Using the spin of an open shell in a 2-RDM bound: the valence electrons of GeH at 3.10 Å

GeH, with its nuclei 3.10 Å apart along z. We keep 5 electrons in 7 localized ROHF/def2-SVP orbitals of the doublet, and freeze the other 28. Filled in the mean field: 1 = s(Ge), 2 = σ(Ge–H). Half filled: 3 = px(Ge). Empty: 4 = py(Ge), 5 = σ*(Ge–H), 6 = outer sd(Ge), 7 = outer dxz(Ge). Outer orbitals lie beyond the valence shells.

H = Σ h_pq E_pq + ½ Σ (pq|rs)(E_pq E_rs − δ_qr E_ps), where E_pq = a_p†a_q + b_p†b_q, and a and b annihilate up and down electrons. Our bounds are for this finite model, defined by these rounded integrals, with h_pq = h_qp, (pq|rs) = (qp|rs) = (rs|pq) and all others zero. Repulsion integrals under 8 were replaced by their mean field. All energies are in millihartree.
h11 = −1758, h22 = −1272, h33 = −1385, h44 = −1394, h55 = −1305, h66 = −912, h77 = −924, h12 = −55, h15 = −53, h16 = 99, h25 = −110, h26 = −30, h37 = −2, h56 = −13
(11|11) = 417, (11|22) = 218, (11|33) = 364, (11|44) = 367, (11|55) = 302, (11|66) = 328, (11|77) = 379, (22|22) = 374, (22|33) = 206, (22|44) = 208, (22|55) = 321, (22|66) = 205, (22|77) = 227, (33|33) = 356, (33|44) = 318, (33|55) = 268, (33|66) = 305, (33|77) = 351, (44|44) = 362, (44|55) = 271, (44|66) = 293, (44|77) = 323, (55|55) = 333, (55|66) = 258, (55|77) = 296, (66|66) = 288, (66|77) = 309, (77|77) = 383
(12|12) = 19, (13|13) = 79, (14|14) = 79, (15|15) = 53, (16|16) = 35, (17|17) = 37, (25|25) = 122, (26|26) = 14, (27|27) = 18, (34|34) = 21, (35|35) = 15, (36|36) = 35, (37|37) = 59, (45|45) = 15, (46|46) = 18, (47|47) = 9, (56|56) = 23, (57|57) = 39, (67|67) = 10
(11|15) = −8, (11|16) = −54, (11|25) = 86, (11|26) = 10, (11|37) = −29, (11|56) = −8, (22|12) = 18, (22|15) = 30, (22|25) = −94, (22|37) = 23, (22|56) = 44, (33|16) = −57, (33|25) = 68, (33|26) = 10, (33|37) = −16, (44|16) = −30, (44|25) = 69, (44|26) = 11, (44|37) = −13, (55|12) = 9, (55|15) = 17, (55|16) = −18, (55|25) = −22, (55|56) = 23, (66|16) = −34, (66|25) = 55, (66|37) = −20, (66|56) = −9, (77|16) = −46, (77|25) = 77, (77|26) = 13, (77|37) = −19
(12|15) = 32, (12|26) = 10, (12|37) = 29, (12|56) = 12, (13|17) = −15, (13|27) = 30, (13|36) = −42, (13|57) = 47, (13|67) = 11, (14|46) = 17, (15|26) = 14, (15|37) = 47, (15|56) = 20, (16|25) = −10, (17|23) = 13, (17|35) = 21, (17|36) = 8, (17|67) = −8, (23|35) = 9, (24|45) = 9, (25|26) = 17, (25|37) = −9, (25|56) = −26, (26|37) = 10, (26|56) = 9, (27|36) = −11, (27|57) = 25, (36|57) = −19, (37|56) = 14

How cheaply can we narrow the window on the energy E of the lowest doublet, and how much comes from its spin alone? The variational 2-RDM (two-electron reduced density matrix) lower bound, or bootstrap, is a semidefinite program. Its unknowns are the one- and two-body moments (expectation values), and it minimizes ⟨H⟩ under conditions that the true state meets. The moments that it finds, the minimizer, need not be those of any state. They can be taken real, and averaged over spin rotations and the changes of orbitals' signs that leave H unchanged. For an open shell, averaging over rotations makes the program smaller but the bound weaker. We start with the sum rules ⟨N⟩ = 5, ⟨E_pq N⟩ = 5⟨E_pq⟩ and ⟨S²⟩ = ¾, and with ⟨O†O⟩ ≥ 0 for every O that removes two electrons (the P condition), adds two (Q) or moves one (G). Our plan from the start is to take the state with Sz = S in place of the average over rotations. In the first step we compare that with some cheap conditions, and then we set a target for the gap. At each later step we try further conditions, going on to larger ones, up to a limit, if none gains much. We shortlist them by their results, and from that list keep the cheapest that meets the target, or else the cheapest that gains at least nine tenths as much as the best.

For orbital 1, say, α1 = a1†a1, β1 = b1†b1, α1′ = 1 − α1, n1 = E11, m1 = 2 − n1, q1 = n1 − 1, S1 is its spin, and z1 and s1 project on zero and single occupation. A configuration lists the number of electrons in each orbital. The upper bound comes from a truncated configuration-interaction (CI) trial state, here multireference CISD (up to two electrons moved from 2210000 or 2010200), at −4843.02. Its main configurations, with their weights rounded down, are 2210000 72.6%, 2010200 14.7%, 2110100 9.1%, 0212000 1.0%, 1110200 0.31%, 1210010 0.30%. We build several such states with the help of full CI, which is affordable here, and pick one with a small error. Full CI also guides the search, by showing how much is left to gain. Numbers are computed in floating point unless they are called proved. Proved bounds are rounded outwards. Unproved energies and gains can be off by 1 in their last digit, as we round them so that they add up. Working uses the printed numbers, an expectation value given without working uses the unrounded moments, and a 0 may be a small number rounded.

Step 1. P, Q and G give −4864.97, which leaves a gap of 21.95. We show a few of the moments, rounded, in units of 10⁻³. We mostly pick ones that differ a lot from the trial state's, or that a test below depends on.
moment | meaning | trial state | minimizer
n4 | electrons in py(Ge) | 25 | 293
z1 | s(Ge) empty | 15 | 44
z2 | σ(Ge–H) empty | 153 | 181
m2n4 | holes in σ(Ge–H) times electrons in py(Ge) | 9 | 312
S1·S4 | spin correlation of s(Ge) and py(Ge) | 0 | 9
S2·S3 | spin correlation of σ(Ge–H) and px(Ge) | −70 | −165
E52 | an electron from σ(Ge–H) to σ*(Ge–H) | 101 | 3
Against the trial state, the minimizer changes the terms of H that move no electrons by +30.9. Among the others, it saves most on moving an electron from σ(Ge–H) to σ*(Ge–H) (−25.2).

In this step we search separately for inequalities that involve the total spin, and reserve up to two numbered tests for them, even if other kinds of test promise more. To find the other numbered tests, we scan thousands of simple inequalities and equations at the minimizer, and pick a few that it breaks, favouring short ones with a large estimated gain. For contrast, we sometimes add one that it meets.

(1) While σ(Ge–H) holds one electron, the other orbitals have spin 0 or 1, to make ½ in all. Then S2·S = ½(S² + S2² − (S − S2)²) is ¾ or −¼. So S2·S ≥ −¼ s2.
⟨S2·S⟩ = ⟨¾ s2 + S1·S2 + S2·S3 + S2·S4 + S2·S5 + S2·S6 + S2·S7⟩ = ¾(191) + (−6) + (−165) + (−42) + (−16) + (−4) + (−6) ≈ −96
⟨¼ s2 + S2·S⟩ = ¼(191) + (−96) ≈ −48, which is impossible. The trial state gives 23.4. Mixing in 48/71.4 ≈ 67% of the trial state would repair it, so alone it can close at most that much of the gap.

(2) W = S1·S2 − 3 S1·S4 vanishes unless s(Ge) has an unpaired electron. If only orbital 2 has one too, W ≥ −¾, and if only 4 has, W ≥ −¾. If both have, W is −½ in the quartet and ½ ± ½√13 in the doublets. So, rounding down, W ≥ −(11/8) s1.
⟨(11/8) s1 + S1·S2 − 3 S1·S4⟩ = (11/8)(10) + (−6) − 3(9) = −19.25, which is impossible. The trial state gives 19.2. So alone it can close at most 19.25/38.45 ≈ 50% of the gap.

(3) The spin of py(Ge) can couple to s(Ge) only while that holds one electron, and S1·S4 is −¾ in a singlet and ¼ in a triplet. So S1·S4 ≤ ¼ s1.
⟨¼ s1 − S1·S4⟩ = ¼(10) − 9 = −6.5, which is impossible. The trial state gives 4.3. So alone it can close at most 6.5/10.8 ≈ 60% of the gap.

Erdahl's T1 condition is ⟨O†O + OO†⟩ ≥ 0 for any sum O of products of three annihilators. The three-body terms cancel. T2 is like T1, but for products of a creator followed by two annihilators. Braces limit O to some orbitals. Three sets in braces give the orbitals for each of O's three factors. We can ask that a few orbitals have a positive reduced density matrix, with only the electron numbers and spins that the other orbitals can complete. Its higher moments are new unknowns, shared with any other condition on those orbitals.
A condition's cost is its number of Lagrange multipliers: one for an equation or inequality, and r(r + 1)/2 for each spin block with r rows, which makes 3724 for P, Q and G. Its least eigenvalue is that of its matrix at the current minimizer, in the moments' units, with a row for each distinct product of operators. Its gain is the rise in the bound when we add it and solve again. A density matrix has a row for each allowed state. Higher moments are chosen to make the least eigenvalue as large as possible, even where kept conditions share them.
Instead of averaging over rotations, we can take the member |ψ⟩ of the multiplet with Sz = S. Its up and down moments are then separate unknowns, the sum rules say that N↑ − 3, N↓ − 2 and S₊ = Σ a_p†b_p annihilate it, and each block has one change in Sz instead of one spin.
To search for good orbitals for a type of condition, we estimate the gains of many choices, solve with up to three of the most promising, and list the best. Other candidates may just take the orbitals of a numbered test. In all we solve with 14 conditions, and list 10.
condition | cost | least eigenvalue | gain
(1) alone | 1 | – | 0.14
(2) alone | 1 | – | 0.28
(3) alone | 1 | – | 0.36
density matrix of {1,4} | 15 | −3.4 | 0.46
density matrix of {1,2,4} | 104 | −0.94 | 1.65
density matrices of {1,2,5}, {1,4,6} and {2,3,5} | 312 | −2.8 | 4.27
T2 on {1,2,5} | 423 | −24 | 1.78
T1 on {1,6}{2,4,5}{2,3,4,5} | 543 | −22 | 1.78
T2 on {1,2,6,7}†{1,2,5}{1,2,5,6} | 2130 | −24 | 2.66
P, Q and G for Sz = S | 10675 | – | 5.75
Taking Sz = S gains most in this table, but we put a low cap on the others' cost. Adding all of T1 instead would gain 5.82 at a cost of 6958. As planned, we take Sz = S from now on, and the gap falls to 16.20. We set a target of 4.

Step 2. The unit is now 10⁻⁴.
moment | meaning | trial state | minimizer
n4 | electrons in py(Ge) | 253 | 3730
n5 | electrons in σ*(Ge–H) | 4113 | 3717
q3n4 | excess electrons in px(Ge) times electrons in py(Ge) | 0 | −657
α3 − β3 | spin density of px(Ge) | 8936 | 7592
α4 − β4 | spin density of py(Ge) | 0 | 2508

(4) X = m2 − n5, or 2 less the electrons in σ(Ge–H) and σ*(Ge–H), takes integer values, so X² ≥ X.
⟨X⟩ = ⟨m2 − n5⟩ = 6708 − 3717 = 2991
⟨X²⟩ = ⟨α2′ + β2′ + α5 + β5 + 2 α2′β2′ − 2 α2′α5 − 2 β2′α5 − 2 α2′β5 − 2 β2′β5 + 2 α5β5⟩ = 3733 + 2974 + 2090 + 1626 + 2(1635) − 2(1850) − 2(1703) − 2(1579) − 2(1585) + 2(1192) = 2643
⟨½X(X − 1)⟩ = ½(2643) − ½(2991) = −174, which is impossible. The trial state gives 103.

(5) X = α3 + β3 + α4 − 1 takes integer values, so X(X − 1) ≥ 0.
⟨½X(X − 1)⟩ = ⟨1 − α3 − β3 − α4 + α3β3 + α3α4 + β3α4⟩ = 10000 − 8660 − 1068 − 3119 + 72 + 1946 + 544 = −285, which is impossible. The trial state gives 52.

(6) The spin of s(Ge) can't pair fully with σ(Ge–H) and σ*(Ge–H) at once. They have spin j ≤ 1, and its product with a spin ½ is at least −(j + 1)/2. So S1·(S2 + S5) ≥ −s1.
⟨s1 + S1·S2 + S1·S5⟩ = 129 + (−64) + (−47) = 18, so it holds. The trial state gives 97.

Spin-resolved P, Q and G count only the part of O|ψ⟩ whose spin equals its Sz = M ≥ 0. With O′ = [S₊, O] and O″ = [S₊, O′], its squared norm is ⟨O†O⟩ − ⟨O′†O′⟩/(2M + 2) + ⟨O″†O″⟩/(2(2M + 2)(2M + 3)). The quadrupole sum rules say that all two-body operators of spin 2 have zero expectation in a doublet.
We solve with 18 conditions, and list 12. From a long list like this one we also drop some at random, but never the best of all.
condition | cost | least eigenvalue | gain
(4) for every choice of orbitals | 21 | – | 0.18
density matrix of {2,5} | 26 | – | 0.49
density matrix of {3,4} | 26 | – | 0.23
(6) for every choice of orbitals | 105 | – | 0.00
density matrix of {1,2,5} | 218 | – | 2.52
quadrupole sum rules | 231 | – | 1.00
T2 on {1,3,4,6}†{2,5}{2,5} | 440 | −160 | 1.42
T1 on {1,2,4,5} | 620 | −258 | 1.83
T2 on {1,2,5} | 1422 | −201 | 1.50
spin-resolved P | 1456 | −210 | 0.52
spin-resolved Q | 1456 | −159 | 0.20
spin-resolved G | 6076 | −386 | 1.49
We keep the density matrix of {1,2,5}, and the gap falls to 13.68.

Step 3.
moment | meaning | trial state | minimizer
n4 | electrons in py(Ge) | 253 | 2924
z1 | s(Ge) empty | 146 | 289
α3 − β3 | spin density of px(Ge) | 8936 | 7722
α4 − β4 | spin density of py(Ge) | 0 | 1914
E52 | an electron from σ(Ge–H) to σ*(Ge–H) | 1007 | −226

(7) This tests the amplitude for moving two electrons from s(Ge) and px(Ge) to σ*(Ge–H) and outer dxz(Ge) with the T2 operators u = b1†a1a7, v = b3†a1a5, w = b1†a2a7 and x = b5†a1a3, writing (u,v) for ⟨u†v + vu†⟩.
(u,u) = ⟨α1β1′α7 + α1′β1α7′⟩ = ⟨α1′ − α1′β1′ − α1′α7 + β1′α7⟩ = 325 − 289 − 104 + 113 = 45
(v,v) = ⟨α1β3′α5 + α1′β3α5′⟩ = ⟨α5 + α1′β3 − α1′α5 − β3α5⟩ = 2342 + 106 − 227 − 603 = 1618
(w,w) = ⟨β1′α2α7 + β1α2′α7′⟩ = ⟨α2′ − β1′α2′ + β1′α7 − α2′α7⟩ = 3418 − 132 + 113 − 62 = 3337
(x,x) = ⟨α1α3β5′ + α1′α3′β5⟩ = ⟨α3 − α1′α3 + α1′β5 − α3β5⟩ = 8748 − 116 + 122 − 1532 = 7222
(u,v) = ⟨−a7†b3†b1a5⟩ = 231
(u,w) = ⟨−a2†a1 + a2†a1β1′ + a2†a1α7⟩ = −252 + 5 + 12 = −235
(u,x) = ⟨−a7†b5†b1a3⟩ = 612
(v,w) = 0
(v,x) = ⟨−a5†b5†b3a3⟩ = 43
(w,x) = 0
For O = 14u − 2v + w − x, (O,O) = 196(45) + 4(1618) + 3337 + 7222 − 56(231) + 28(−235) − 28(612) − 4(0) + 4(43) − 2(0) = −10629, which is impossible. The trial state gives 6430. So alone it can close at most 10629/17059 ≈ 62% of the gap.

(8) In a doublet, the spins of px(Ge) and outer dxz(Ge) are correlated equally along every axis, since 3 S3z S7z − S3·S7 has spin 2, which can't couple ½ to ½.
⟨3 S3z S7z − S3·S7⟩ = ⟨½ α3α7 − ½ β3α7 − ½ α3β7 + a3†b7†b3a7 + ½ β3β7⟩ = ½(14) − ½(78) − ½(11) + 16 + ½(3) = −20, which is impossible.

T2′ extends T2 by letting each of its two squares add its own single annihilators, on any of the same orbitals, to O.
We solve with 27 conditions, and list 12.
condition | cost | least eigenvalue | gain
(7) alone | 1 | – | 0.27
(7) with any coefficients | 10 | −53 | 0.29
quadrupole sum rules | 231 | – | 0.81
T1 on {1,2,4,5} | 620 | −136 | 0.45
T2 on {2,5}†{4}{1,2,5,6} | 672 | −167 | 0.44
spin-resolved Q | 1456 | −73 | 0.12
spin-resolved P | 1456 | −110 | 0.40
spin-resolved G | 6076 | −233 | 1.29
T1 on {1,2,4}{1,2,4,5}{2,3,4,5,6,7} | 8162 | −141 | 1.44
T1 on {1,2,3,4,5,7} | 8610 | −142 | 1.53
all of T1 | 23016 | −145 | 3.91
T2′ on {1,2,3,5}†{1,2}{2,3,4,5,6,7} | 24630 | −135 | 2.71
We keep all of T1, and the gap falls to 9.77.

Step 4.
moment | meaning | trial state | minimizer
n4 | electrons in py(Ge) | 253 | 3662
z1 | s(Ge) empty | 146 | 254
α3 − β3 | spin density of px(Ge) | 8936 | 7496
α4 − β4 | spin density of py(Ge) | 0 | 2449
E52 | an electron from σ(Ge–H) to σ*(Ge–H) | 1007 | −560
Against the trial state, the minimizer changes the terms of H that move no electrons by +24.8. Among the others, it saves most on moving an electron from σ(Ge–H) to σ*(Ge–H) (−38.3).

(9) This tests the amplitude for moving an electron from s(Ge) to σ(Ge–H) with the T2 operators u = b1†a1a3, v = b2†a1a3, w = b1†a3a6 and x = b6†a1a3.
(u,u) = ⟨α1β1′α3 + α1′β1α3′⟩ = ⟨α1′ − α1′β1′ − α1′α3 + β1′α3⟩ = 34
(v,v) = ⟨α1β2′α3 + α1′β2α3′⟩ = ⟨α1′ − α1′β2′ − α1′α3 + β2′α3⟩ = 1900
(w,w) = ⟨β1′α3α6 + β1α3′α6′⟩ = ⟨1 − β1′ − α3 − α6 + β1′α3 + β1′α6 + α3α6⟩ = 1216
(x,x) = ⟨α1α3β6′ + α1′α3′β6⟩ = ⟨α3 − α1′α3 + α1′β6 − α3β6⟩ = 8383
(u,v) = ⟨b2†b1α1′ − b2†b1α3⟩ = −296
(u,w) = ⟨a6†a1 − a6†a1β1′ − a6†a1α3⟩ = 151
(u,x) = ⟨b6†b1α1′ − b6†b1α3⟩ = −468
(v,w) = ⟨a6†b2†b1a1⟩ = −21
(v,x) = ⟨b6†b2α1′ − b6†b2α3⟩ = 170
(w,x) = ⟨a6†b6†b1a1⟩ = −364
For O = 19u + 3v − 2w + x, (O,O) = 361(34) + 9(1900) + 4(1216) + 8383 + 114(−296) − 76(151) + 38(−468) − 12(−21) + 6(170) − 4(−364) = −17655, which is impossible. The trial state gives 19834.

We solve with 11 conditions, and list 10.
condition | cost | least eigenvalue | gain
(9) with any coefficients | 10 | −48 | 0.08
quadrupole sum rules | 231 | – | 0.41
density matrices of {1,2,3}, {1,2,4}, {1,3,6} and {2,5,6} | 872 | – | 0.29
T2 on {1,2,3} | 1422 | −15 | 0.01
spin-resolved Q | 1456 | 3.7 | 0.00
spin-resolved P | 1456 | −41 | 0.17
spin-resolved G | 6076 | −58 | 0.77
T2 on {1,2,3,5,6}†{1,7}{1,2,3,5,6} | 21810 | −63 | 1.16
T2 on {1,3,6,7}†{1,2,3,5,6,7}{1,2,3,5,6,7} | 45480 | −64 | 1.75
T2 on {1,3,5,6,7}†{1,2,3,7}{1,2,3,5,6,7} | 58100 | −66 | 2.15
We keep T2 on {1,3,5,6,7}†{1,2,3,7}{1,2,3,5,6,7}, and the gap falls to 7.62.

Step 5.
moment | meaning | trial state | minimizer
n4 | electrons in py(Ge) | 253 | 4616
α3 − β3 | spin density of px(Ge) | 8936 | 7280
α4 − β4 | spin density of py(Ge) | 0 | 3123
S2·S4 | spin correlation of σ(Ge–H) and py(Ge) | 0 | −1545
E52 | an electron from σ(Ge–H) to σ*(Ge–H) | 1007 | −952

(10) In a doublet, the spins of s(Ge) and px(Ge) are correlated equally along every axis, since 3 S1z S3z − S1·S3 has spin 2, which can't couple ½ to ½.
⟨3 S1z S3z − S1·S3⟩ = ⟨−½ α1′α3 + ½ β1′α3 + ½ α1′β3 + a1†b3†b1a3 − ½ β1′β3⟩ = −½(210) + ½(229) + ½(73) + (−5) − ½(120) = −19, which is impossible.

We solve with 7 conditions, and list 6.
condition | cost | least eigenvalue | gain
density matrix of {1,2,4} | 218 | – | 0.18
quadrupole sum rules | 231 | – | 0.30
spin-resolved Q | 1456 | −11 | 0.01
spin-resolved P | 1456 | −14 | 0.06
spin-resolved G | 6076 | −55 | 0.34
T2′ on {1,3,5,6,7}†{1,7}{1,2,3,5} | 16266 | −7.7 | 0.13
We keep spin-resolved G, and the gap falls to 7.28.

Step 6.
moment | meaning | trial state | minimizer
n4 | electrons in py(Ge) | 253 | 4512
α3 − β3 | spin density of px(Ge) | 8936 | 7301
α4 − β4 | spin density of py(Ge) | 0 | 3062
S2·S4 | spin correlation of σ(Ge–H) and py(Ge) | 0 | −1499
E52 | an electron from σ(Ge–H) to σ*(Ge–H) | 1007 | −929

(11) In a doublet, the spins of s(Ge) and outer dxz(Ge) are correlated equally along every axis, since S1·S7 − 3 S1z S7z has spin 2, which can't couple ½ to ½.
⟨S1·S7 − 3 S1z S7z⟩ = ⟨½ α1′α7 − ½ β1′α7 − ½ α1′β7 − a1†b7†b1a7 + ½ β1′β7⟩ = ½(31) − ½(70) − ½(20) − (−10) + ½(28) = −5.5, which is impossible.

condition | cost | least eigenvalue | gain
quadrupole sum rules | 231 | – | 0.41
spin-resolved Q | 1456 | 0.83 | 0.00
spin-resolved P | 1456 | −5.6 | 0.04
T2′ on {1,2,3,5,6,7}†{1,2,3,5,6}{1,2,3,5,6} | 53166 | −35 | 1.95
T2 on {1,3,5,6,7}†{1,2,3,5}{1,2,5,6,7} | 55820 | −13 | 0.15
The last addition has raised the gain of the quadrupole sum rules from 0.30 to 0.41. We keep T2′ on {1,2,3,5,6,7}†{1,2,3,5,6}{1,2,3,5,6}, and the gap falls to 5.33.

We stop here, at our limit of six steps.

The bound falls short of the target. All three spin-resolved conditions and the quadrupole sum rules, in place of our additions, would leave 12.46. Leaving out each addition in turn would lose 0.05, 0.97, 0.16, 0.14 and 1.95. For comparison, P, Q and G for Sz = S would leave 10.57 with all of T1 at a cost of 23016, or 2.82 with all of T2′ at a cost of 276276.

For the conditions that we kept, the Lagrange multipliers write H as a constant plus terms with nonnegative expectation values (a sum-of-squares certificate, too long to print). Rounding them and the trial state, checking in exact arithmetic and rounding the result outwards proves −4848.35 ≤ E ≤ −4843.02.
Evaluating the certificate in the trial state shows where the remaining gap is, rounded so as to add up: 0.19 in P, 0.04 in Q, 0.10 in G, 0.23 in the density matrix of {1,2,5}, 1.90 in all of T1, 0.52 in T2 on {1,3,5,6,7}†{1,2,3,7}{1,2,3,5,6,7}, 0.63 in spin-resolved G and 1.72 in T2′ on {1,2,3,5,6,7}†{1,2,3,5,6}{1,2,3,5,6}. Full CI gives −4844.74, so 1.72 of the gap is the trial state's own error.